Temple and Schur bounds for Cr₄ as a cubane

All 4 sites are Cr³⁺ (s = 3/2). H = Σ J Sᵢ·Sⱼ over 6 bonds (model values, cm⁻¹):
J = 9 on 2–3
J = 8 on 1–2, 1–4, 2–4, 3–4
J = 6 on 1–3
Bound E(S), the lowest energy of total spin S, and find the ground state's spin.

Bounds are rounded outwards (lower ones down, upper ones up), and the terms of Schur's sum are rounded up. Errors and differences come from the printed numbers.

With S(…) summing spins, H is H₀ = 6 S₁·S₃ + 8 S(1,3)·S₄ + 8 S(1,3,4)·S₂ plus V = S₂·S₃. If S(1,3) and S(1,3,4) have spins a and b, H₀ has Kambe's levels ε = −a(a+1) + 4 S(S+1) − 52.5. Also S₂·S₃ ≥ −(3/2)×(3/2 + 1) = −3.75.

By Weyl, a sector's nth level is at least its nth ε − 3.75; ρ is this bound for n = 2. Its first Kambe state has ⟨H⟩ = η ≥ E, where each bond of V adds J × projection factors × the dot product of the groups it joins. V's squared elements w to other states follow from 6j symbols, and only nonzero ones are listed. Temple gives E ≥ η − Σw/(ρ − η) if η < ρ. The Schur complement gives E ≥ L if L < ρ and Σ w/(ε − 3.75 − L) ≤ η − L.

S = 0, 4 multiplets: (a, b) = (3, 3/2) at ε = −64.5, (2, 3/2) at −58.5, (1, 3/2) at −54.5, (0, 3/2) at −52.5.
  η = −64.5 + 1×(4/5)×(−15/4) = −67.5, and ρ = −62.25.
  To (2, 3/2) at −58.5: w = 63/80 = 0.7875
  Temple: E ≥ −67.5 − 0.7875/5.25 ≥ −67.650.
  Schur: L = −67.646 works, as 0.7875/5.396 ≤ 0.146 ≤ 0.146.

S = 1, 9 multiplets: (a, b) = (3, 3/2) at ε = −56.5, (3, 5/2) at −56.5, (2, 1/2) at −50.5, (2, 3/2) at −50.5, …
  η = −56.5 + 1×(4/5)×(−11/4) = −58.7. The lowest ε is degenerate, so Weyl's E ≥ −60.25 stands.

Diagonalization certifies −67.606260 ≤ E(0) ≤ −67.606259. Errors from that upper end, relative to η − E ≈ −67.5 + 67.606259 = 0.106259, with Schur and Ritz keeping the lowest Kambe states exactly:
  Weyl: ≥ −68.25 (606%)
  Temple: ≥ −67.650 (41%)
  1 state: ≥ −67.646 (37%), ≤ −67.5 (100%)
  2 states: ≥ −67.60714 (0.83%), ≤ −67.6035 (2.6%)
  3 states: ≥ −67.606284 (0.024%), ≤ −67.606192 (0.063%)
Second-order perturbation theory, −67.5 − 0.7875/6 ≈ −67.631, is too low by 23% of η − E.

For other spins Weyl gives E(2) ≥ −44.25 from (3, 3/2), E(3) ≥ −20.25 from (3, 3/2), E(4) ≥ 11.75 from (3, 5/2), and no less for the rest. So S = 0 is lowest, by between −60.25 + 67.606259 = 7.356259 and −58.7 + 67.60626 = 8.90626 cm⁻¹.